Entropy of a five-state model with exclusions on the square lattice

Each site of the infinite square lattice is in one of the states a, b, c, d, e. Nearest neighbours must form one of the pairs aa, ab, bc, cd, de, in either order. All allowed configurations have weight 1. Bound κ = lim Z^(1/N), where Z sums these weights on a rectangle of N sites with free boundaries. The entropy per site is ln κ.

Bounds are rounded outwards (lower ones down, upper ones up), and the gaps between them come from the printed numbers.

Let λₙ and μₙ be the growth factors of Z per row on an open strip and on a cylinder, with rows of n sites. Building Z column by column instead uses a matrix S that is symmetric, because the weights are mirror symmetric. Rayleigh's principle for S, with half of a strip as trial vector, gives κ^(n−m) ≥ λₙ/λₘ for odd m < n, and tr Sⁿ gives κⁿ ≤ μₙ for even n (Calkin–Wilf).

Each growth factor is the top eigenvalue of a transfer matrix T. Rows equivalent under spatial symmetry form one class. Entry (i, j) sums the weights of all rows of class j that can follow one of class i. Rows that are forbidden, or that nothing can follow, are left out.

Strip of 1, on a, b, c, d, e: T = [1 1 0 0 0; 1 0 1 0 0; 0 1 0 1 0; 0 0 1 0 1; 0 0 0 1 0] maps (46, 42, 35, 25, 13) to (88, 81, 67, 48, 25), so 88/46 ≤ λ₁ ≤ 81/42. Numerically, λ₁ ≈ 1.9190.
Strip of 2, on aa, ab, bc, cd, de: T = [1 2 0 0 0; 1 1 1 0 0; 0 1 1 1 0; 0 0 1 1 1; 0 0 0 1 1] has the characteristic factor x⁴ − 4x³ + x² + 6x + 1, so λ₂ ≈ 2.9021. Closing it changes nothing, so μ₂ = λ₂.
Strip of 3, on aaa, aab, aba, abc, bab, bcb, bcd, cbc, cdc, cde, dcd, ded, ede: T = [1 2 1 0 1 0 0 0 0 0 0 0 0; 1 1 1 1 0 0 0 0 0 0 0 0 0; 1 2 0 0 1 1 0 0 0 0 0 0 0; 0 1 0 0 1 1 1 0 0 0 0 0 0; 1 0 1 2 0 0 0 1 0 0 0 0 0; 0 0 1 2 0 0 0 1 1 0 0 0 0; 0 0 0 1 0 0 0 1 1 1 0 0 0; 0 0 0 0 1 1 2 0 0 0 1 0 0; 0 0 0 0 0 1 2 0 0 0 1 1 0; 0 0 0 0 0 0 1 0 0 0 1 1 0; 0 0 0 0 0 0 0 1 1 2 0 0 1; 0 0 0 0 0 0 0 0 1 2 0 0 1; 0 0 0 0 0 0 0 0 0 0 1 1 0] maps (17, 13, 16, 12, 16, 14, 9, 13, 10, 5, 8, 5, 3) to (75, 58, 73, 52, 70, 63, 40, 56, 45, 22, 36, 23, 13), so 56/13 ≤ λ₃ ≤ 23/5. Numerically, λ₃ ≈ 4.4343.
Cylinder of 3, on aaa, aab: T = [1 3; 1 2], so μ₃ = (3 + √13)/2 ≈ 3.3028.
Strip of 4, on aaaa, aaab, aaba, aabc, abab, abcb, abcd, baab, babc, bcbc, bcdc, bcde, cbcd, cdcd, cded, dcde, dede: T = [1 2 2 0 2 0 0 1 0 0 0 0 0 0 0 0 0; 1 1 2 1 1 0 0 0 1 0 0 0 0 0 0 0 0; 1 2 1 0 1 1 0 1 0 0 0 0 0 0 0 0 0; 0 1 0 0 1 1 1 1 0 0 0 0 0 0 0 0 0; 1 1 1 1 1 1 0 0 1 1 0 0 0 0 0 0 0; 0 0 1 1 1 1 0 0 1 1 1 0 0 0 0 0 0; 0 0 0 1 0 0 0 0 1 1 1 1 0 0 0 0 0; 1 0 2 2 0 0 0 0 0 0 0 0 0 0 0 0 0; 0 1 0 0 1 1 1 0 1 1 0 0 1 0 0 0 0; 0 0 0 0 1 1 1 0 1 1 1 0 1 1 0 0 0; 0 0 0 0 0 1 1 0 0 1 1 0 1 1 1 0 0; 0 0 0 0 0 0 1 0 0 0 0 0 1 1 1 0 0; 0 0 0 0 0 0 0 0 1 1 1 1 1 1 0 1 0; 0 0 0 0 0 0 0 0 0 1 1 1 1 1 1 1 1; 0 0 0 0 0 0 0 0 0 0 1 1 0 1 1 1 1; 0 0 0 0 0 0 0 0 0 0 0 0 1 1 1 1 1; 0 0 0 0 0 0 0 0 0 0 0 0 0 1 1 1 1] maps (51, 43, 43, 26, 48, 38, 21, 28, 37, 39, 28, 13, 27, 25, 15, 13, 9) to (347, 291, 294, 178, 325, 259, 143, 189, 253, 263, 193, 88, 182, 169, 103, 89, 62), so 182/27 ≤ λ₄ ≤ 193/28. Numerically, λ₄ ≈ 6.7990.
Cylinder of 4, on aaaa, aaab, abab, abcb, bcbc, bcdc, cdcd, cded, dede: T = [1 4 2 0 0 0 0 0 0; 1 3 1 1 0 0 0 0 0; 1 2 1 2 1 0 0 0 0; 0 1 1 2 1 1 0 0 0; 0 0 1 2 1 2 1 0 0; 0 0 0 1 1 2 1 1 0; 0 0 0 0 1 2 1 2 1; 0 0 0 0 0 1 1 2 1; 0 0 0 0 0 0 1 2 1] maps (55, 46, 52, 41, 43, 31, 29, 17, 12) to (343, 286, 324, 254, 268, 192, 180, 106, 75), so 192/31 ≤ μ₄ ≤ 75/12. Numerically, μ₄ ≈ 6.2162.

Each eigenvalue lies between a Rayleigh quotient and the largest ratio (Tv)ᵢ/vᵢ of a positive vector (Collatz–Wielandt), and what follows uses those enclosures unrounded, or the exact values. The table takes the best m, and gives the least gap so far in ln κ over the entropy, Δ ≈ 0.43 per site. The time at n = 5 includes finding μ₅.
n | m | κ ≥ | κ ≤ | gap/Δ | time
2 | 1 | 1.5123 | 1.7036 | 28% | <0.01 s
3 | 1 | 1.5201 | – | 27% | <0.01 s
4 | 3 | 1.5332 | 1.5790 | 6.8% | 0.01 s
5 | 3 | 1.5344 | – | 6.7% | 0.03 s
6 | 5 | 1.5369 | 1.5565 | 2.9% | 0.3 s
7 | 5 | 1.5373 | – | 2.9% | 0.4 s
8 | 7 | 1.5382 | 1.5488 | 1.6% | 11 s

Parity matters here: μ₃^(1/3) = 1.489 is below κ. The trial vector may also weight the states a, b, c, d, e along each side of the strip: (6, 5, 4, 3, 2) lifts √(λ₃/λ₁) from 1.5201 to 1.5359, and (4, 4, 3, 3, 2) lifts √(λ₅/λ₃) from 1.5344 to 1.5386.

Altogether 1.5386 ≤ κ ≤ 1.5488, so 0.4308 ≤ ln κ ≤ 0.4375. With activities exp(∓0.2) for state a, μ₈ gives κ ≤ 1.5195 and κ ≤ 1.7748. By convexity, with κ ≥ 1.5386, its share ρ of the sites obeys 0.06 ≤ ρ ≤ 0.72.